Lowest level of a polyomino of 16 squares with free, attractive and repulsive walls

· A B · ·
· C D E F
G H I J K
L M N O ·
· P · · ·

In the union of these 16 unit squares, a particle has the energy ∫|∇ψ|² + ∮αψ², so that ∂ψ/∂n + αψ = 0 on the boundary. Here α = 2 along the top of G; α = −0.5 along the top of AB and the top of EF; and α = 0 (free, or Neumann) on every other wall. Bound the lowest eigenvalue λ, in the continuum, and decide its sign. Also bound s = ∫ψ² over the walls with α = −0.5, for the normalized ground state.

Bounds are rounded outwards (lower ones down, upper ones up). Gaps and the bounds on s come from the printed numbers.

A constant ψ gives λ ≤ (2×1 − 0.5×4)/16 = 0. Along a straight run of squares, the energy per unit probability is at least the lowest level of an interval with the same length and end coefficients.

direction | runs | length | α at the ends | level ≥
along x | AB | 2 | 0, 0 | 0
along x | CDEF, LMNO | 4 | 0, 0 | 0
along x | GHIJK | 5 | 0, 0 | 0
along x | P | 1 | 0, 0 | 0
along y | ACHMP | 5 | −0.5, 0 | −0.2565
along y | BDIN | 4 | −0.5, 0 | −0.2667
along y | EJO | 3 | −0.5, 0 | −0.2923
along y | FK | 2 | −0.5, 0 | −0.3599
along y | GL | 2 | 0, 2 | 0.3997

No square's two runs are cheaper than F's, so slicing gives λ ≥ −0.3599.

From above, try a piecewise bilinear ψ with these corner values:

 · 20 20 20  ·  ·
 · 12 12 13 14 15
 1  4  7  8  9 10
 3  3  5  6  7  8
 3  3  4  5  5  ·
 ·  3  3  ·  ·  ·

Summed over A to P, ∫|∇ψ|² = (384 + 340 + 276 + 156 + 156 + 156 + 24 + 52 + 30 + 30 + 30 + 0 + 16 + 12 + 16 + 4)/6 = 841/3 and ∫ψ² = (9408 + 9676 + 2892 + 3678 + 4434 + 5262 + 282 + 838 + 1536 + 2040 + 2616 + 324 + 514 + 906 + 1198 + 382)/36 = 22993/18. The integral of ψ² is 3578/3 where α = −0.5 and 7 where α = 2. So λ ≤ −5436/22993 ≤ −0.2364.

Hersch's method gives each shared edge its own number p, and adds p∫ψ² over that edge to the energy on one side and −p∫ψ² on the other, which changes nothing in total. Each square then separates into intervals with these Robin coefficients at their ends (α at walls), and λ is at least the lowest square's level. The table gives each interval's two coefficients and its ground state, with rounded constants and coordinates measured within the square, and adds up the exact levels, each rounded down.

square | x ends: ground state | y ends: ground state | level ≥
A | (0, −0.021): cosh(0.145x) | (0.522, −0.5): sinh(0.487y + 1.7) | −0.0212 − 0.2373 = −0.2585
B | (0.021, 0): cos(0.144(1−x)) | (0.451, −0.5): cosh(0.528y + 1.3) | 0.0208 − 0.2790 = −0.2582
C | (0, −0.087): cosh(0.299x) | (0.716, −0.522): sinh(0.411y + 0.65) | −0.0896 − 0.1690 = −0.2586
D | (0.087, −0.135): cosh(0.246x + 0.37) | (0.461, −0.451): sinh(0.444y + 2.0) | −0.0608 − 0.1973 = −0.2581
E | (0.135, −0.072): cos(0.228x − 0.53) | (0.399, −0.5): cosh(0.557y + 0.90) | 0.0521 − 0.3108 = −0.2587
F | (0.072, 0): cos(0.265(1−x)) | (0.371, −0.5): cosh(0.573y + 0.77) | 0.0703 − 0.3284 = −0.2581
G | (0, −1.021): cosh(1.22x) | (0.045, 2): sin(1.11(1−y) + 0.51) | −1.4816 + 1.2237 = −0.2579
H | (1.021, −0.178): cos(0.716x − 0.96) | (0.228, −0.716): cosh(0.878y + 0.27) | 0.5121 − 0.7706 = −0.2585
I | (0.178, −0.126): cos(0.170x − 0.81) | (0.343, −0.461): cosh(0.536y + 0.76) | 0.0290 − 0.2873 = −0.2583
J | (0.126, −0.173): cosh(0.264x + 0.52) | (0.355, −0.399): cosh(0.434y + 1.2) | −0.0699 − 0.1884 = −0.2583
K | (0.173, 0): cos(0.404(1−x)) | (0, −0.371): cosh(0.649y) | 0.1634 − 0.4218 = −0.2584
L | (0, −0.198): cosh(0.460x) | (0, −0.045): cosh(0.214y) | −0.2118 − 0.0457 = −0.2575
M | (0.198, −0.336): cosh(0.463x + 0.46) | (0.238, −0.228): sinh(0.210y + 1.4) | −0.2143 − 0.0442 = −0.2585
N | (0.336, −0.15): cos(0.357x − 0.75) | (0, −0.343): cosh(0.621y) | 0.1276 − 0.3861 = −0.2585
O | (0.15, 0): cos(0.378(1−x)) | (0, −0.355): cosh(0.633y) | 0.1427 − 0.4013 = −0.2586
P | (0, 0): 1 | (0, −0.238): cosh(0.508y) | −0.2582

Hence λ ≥ −0.2587, set by E. Subdividing tightens this. Each row below uses the optimal p on its grid for the lower bound, and Rayleigh–Ritz with piecewise biquadratic functions for the upper one. The best trial state's kinetic energy is 0.234. Graded parts grow as 1:3:5:… from both ends.

parts per side | numbers p | functions | lower | upper | gap/kinetic energy | time
1 | 22 | 85 | −0.2583 | −0.2507 | 3.2% | 9 ms
2 equal | 108 | 297 | −0.2553 | −0.2518 | 1.5% | 20 ms
4 graded | 472 | 1105 | −0.25343 | −0.25244 | 0.42% | 50 ms
8 graded | 1968 | 4257 | −0.25282 | −0.25254 | 0.12% | 0.2 s
16 graded | 8032 | 16705 | −0.252634 | −0.252565 | 0.029% | 1.0 s

The attraction pulls λ below zero, which the bilinear trial state is the first to prove.

If α = −0.5 is changed to β, the old ground state shows that the new level is at most −0.252565 + (β + 0.5)s.

β | lower | upper | hence
−0.75 | −0.56100 | −0.56090 | s ≤ 1.24
−0.55 | −0.30431 | −0.30419 | s ≤ 1.04
−0.45 | −0.20583 | −0.20570 | s ≥ 0.934
−0.25 | −0.06160 | −0.06146 | s ≥ 0.763

The best biquadratic trial state has s = 0.984, with 65.4% along the top of AB and 34.6% along the top of EF.